The one-dimensional soft-Coulomb model of [H–H–He–H–H]³⁺

Three electrons on a continuous line repel by w(r) = 1/√(r² + 2.25), in atomic units. Fixed nuclei of charges 1, 1, 2, 1 and 1 at x = −4.5, −2, 0.5, 2 and 4.5 attract each with v(x) = −1/√((x + 4.5)² + 2.25) − 1/√((x + 2)² + 2.25) − 2/√((x − 0.5)² + 2.25) − 1/√((x − 2)² + 2.25) − 1/√((x − 4.5)² + 2.25). E is the lowest doublet, and E′ the lowest quartet. Nuclear repulsion is not included.

Bounds, including those on v and orbital energies, are rounded outwards (lower ones down, upper ones up). Gaps come from the printed numbers.

Cutting the line at ±12 with Neumann conditions can only lower E, and v ≥ −0.534 outside. With one, two or three electrons out there, their repulsion dropped and the rest bounded as below, the energy is at least −4.156 − 0.534 = −4.690, −2.326 − 2 × 0.534 = −3.394 or −3 × 0.534 = −1.602. So a lower bound for |x| < 12 holds on the whole line, up to −4.690.

At the nuclei, v(−4.5) = −2/3 − 1/√8.5 − 2/√27.25 − 1/√44.5 − 1/√83.25 = −1.652, v(−2) = −1/√8.5 − 2/3 − 2/√8.5 − 1/√18.25 − 1/√44.5 = −2.080, v(0.5) = −1/√27.25 − 1/√8.5 − 4/3 − 1/√4.5 − 1/√18.25 = −2.573, v(2) = −1/√44.5 − 1/√18.25 − 2/√4.5 − 2/3 − 1/√8.5 = −2.336 and v(4.5) = −1/√83.25 − 1/√44.5 − 2/√18.25 − 1/√8.5 − 2/3 = −1.737. Inside the cuts, orbitals 1 to 4 have energies of at least −2.326, −1.941, −1.684, −1.453. Dropping w gives E ≥ −2 × 2.326 − 1.941 = −6.593.

A preliminary trial state gives E ≤ −5.41. Bazley's inequality w ≥ P[P(w + c)⁻¹P]⁻¹P − c holds for any projection P and shift c > 0. If P keeps the orbital products with energy under the cutoff −5.41 + 3c, all others stay at or above −5.41, and a finite matrix gives the bound. Projected singly, the pairs in the orbitals (1,1,2), even or odd under exchange, would trade means for harmonic means:
pair | number | ⟨w⟩ | 1/⟨1/(w + 0.1)⟩ − 0.1
(1,1) even | 1 | 0.519 | 0.489
(1,2) odd | 1.5 | 0.413 − 0.066 ≈ 0.347 | 0.321
(1,2) even | 0.5 | 0.413 + 0.066 ≈ 0.479 | 0.439
First order is about −6.593 + 0.519 + 1.5 × 0.347 + 0.5 × 0.479 ≈ −5.314. The cutoff −5.11 keeps 27 doublets and gives −5.419. The best trial state's main configurations in the first eight orbitals have these uncertified weights.
orbitals | energy | in that matrix's lowest state | in the best trial state
(1,1,2) | −2 × 2.326 − 1.941 = −6.593 | 0.7804 | 0.7741
(1,1,4) | −2 × 2.326 − 1.453 = −6.105 | 0.0931 | 0.0954
(1,2,3) | −2.326 − 1.941 − 1.684 = −5.951 | 0.0695 | 0.0733
(1,1,3) | −2 × 2.326 − 1.684 = −6.336 | 0.0509 | 0.0498
(1,3,4) | −2.326 − 1.684 − 1.453 = −5.463 | 0.0014 | 0.0018
(1,2,2) | −2.326 − 2 × 1.941 = −6.208 | 0.0015 | 0.0012
(2,2,4) | −2 × 1.941 − 1.453 = −5.335 | 0.0008 | 0.0009
all others | – | 0.0024 | 0.0035

Rayleigh–Ritz with walls at ±12 gives upper bounds, and gaps are relative to w's effect, 1.18.
c | cutoff | Neumann states | lower | upper | gap | time
0.1 | −5.11 | 27 | −5.4184 | −5.4128 | 0.47% | 0.11 s
0.3 | −4.51 | 73 | −5.4153 | −5.4138 | 0.13% | 0.14 s
0.7 | −3.31 | 299 | −5.41442 | −5.41420 | 0.019% | 0.25 s
1.5 | −0.91 | 1439 | −5.414282 | −5.414263 | 0.0016% | 2.0 s
So −5.414282 ≤ E ≤ −5.414263. Removing electrons in turn (the least spin is lowest, by Lieb–Mattis) leaves [H–H–He–H–H]⁴⁺ in [−4.15526, −4.15525], costing 1.259003 to 1.259032, then [H–H–He–H–H]⁵⁺ in [−2.32565, −2.32564], costing 1.82960 to 1.82962.

The same method encloses the other state.
state | bound without w (inside the cuts) | main orbitals and weight | lower | upper | minus E
lowest quartet | −5.951 | (1,2,3), 87% | −5.0865707 | −5.0865646 | [0.3276923, 0.3277174]

Moving the five nuclei gives:
spacings | nuclear repulsion | that plus E | E′ − E
1.5, 1.5, 0.5, 1.5 | 5.6636 | [−0.91302, −0.91286] | [0.65920, 0.65942]
2, 2, 1, 2 | 4.5948 | [−1.35313, −1.35301] | [0.45711, 0.45726]
2.5, 2.5, 1.5, 2.5 | 3.8095871 | [−1.604695, −1.604675] | [0.3276923, 0.3277174]
3, 3, 2, 3 | 3.2264 | [−1.74487, −1.74470] | [0.24382, 0.24406]
4, 4, 3, 4 | 2.4439 | [−1.85363, −1.85336] | [0.14547, 0.14584]
The total falls at each step outwards.